Three bosons in a lattice of three wells, in one dimension

Three bosons (ħ = m = 1) move in the continuum between hard walls at x = ±6, in the potential v(x) = −0.25 cos(πx/2). They have the Rydberg-dressed repulsion w(r) = 1/[1 + r⁶]. E is the lowest level, and E′ the second level.

Bounds, including those on one-particle levels, are rounded outwards (lower ones down, upper ones up). Gaps come from the printed numbers.

The lowest one-particle levels are:
orbital | free wavenumber | energy to first order in v | certified at least
1 | (1/12)π | 0.034 + 0 | 0.006
2 | (1/6)π | 0.137 + 0 | 0.094
3 | (1/4)π | 0.308 − 0.125 | 0.177
4 | (1/3)π | 0.548 + 0 | 0.577
Dropping w gives E ≥ 3 × 0.006 = 0.018.

A preliminary trial state gives E ≤ 0.27. Bazley's inequality w ≥ P[P(w + c)⁻¹P]⁻¹P − c holds for any projection P and shift c > 0. If P keeps the orbital products with energy under the cutoff 0.27 + 3c, all others stay at or above 0.27, and a finite matrix gives the bound. Projected singly, the pairs in the orbitals (1,1,1), even or odd under exchange, would trade means for harmonic means:
pair | number | ⟨w⟩ | 1/⟨1/(w + 0.05)⟩ − 0.05
(1,1) even | 3 | 0.270 | 0.033
First order is about 0.018 + 3 × 0.270 ≈ 0.828. The cutoff 0.42 keeps eight states and gives 0.163. The best trial state's main configurations in the first eight orbitals have these uncertified weights.
orbitals | energy | in that matrix's lowest state | in the best trial state
(1,1,1) | 3 × 0.006 = 0.018 | 0.7005 | 0.3304
(1,2,2) | 0.006 + 2 × 0.094 = 0.194 | 0.1460 | 0.2971
(1,1,3) | 2 × 0.006 + 0.177 = 0.189 | 0.1269 | 0.2085
(2,2,3) | 2 × 0.094 + 0.177 = 0.365 | 0.0157 | 0.0688
(3,3,3) | 3 × 0.177 = 0.531 | left out | 0.0643
(2,3,4) | 0.094 + 0.177 + 0.577 = 0.848 | left out | 0.0070
(1,2,4) | 0.006 + 0.094 + 0.577 = 0.677 | left out | 0.0059
all others | – | 0.0109 | 0.0180

Rayleigh–Ritz gives upper bounds, and gaps are relative to w's effect, 0.252.
c | cutoff | states | lower | upper | gap | time
0.05 | 0.42 | 8 | 0.16 | 0.37 | 83% | 30 ms
0.3 | 1.17 | 22 | 0.243 | 0.280 | 15% | 40 ms
0.7 | 2.37 | 56 | 0.2645 | 0.2714 | 2.7% | 40 ms
1.5 | 4.77 | 156 | 0.26893 | 0.26978 | 0.34% | 50 ms
3 | 9.27 | 413 | 0.26934 | 0.26973 | 0.15% | 0.12 s
7 | 21.27 | 1397 | 0.269612 | 0.269654 | 0.017% | 1.4 s
So 0.269612 ≤ E ≤ 0.269654. The trial state has ⟨Σw⟩ ≈ 0.0745 and largest natural occupations 1.790, 0.767, 0.425, 0.013.

The same method encloses the other states.
state | bound without w | main orbitals and weight | lower | upper | minus E
second level | 0.106 | (1,1,2), 66% | 0.58291 | 0.58308 | [0.313256, 0.313468]
third level | 0.189 | (1,1,1), 39% | 0.63666 | 0.63687 | [0.367006, 0.367258]

Other repulsions give:
w | E | E′ − E
0.1/[1 + r⁶] | [0.08661, 0.08664] | [0.09085, 0.09091]
0.25/[1 + r⁶] | [0.15182, 0.15191] | [0.11594, 0.11616]
0.5/[1 + r⁶] | [0.21283, 0.21302] | [0.18204, 0.18265]
1.5/[1 + r⁶] | [0.29759, 0.29821] | [0.39809, 0.40081]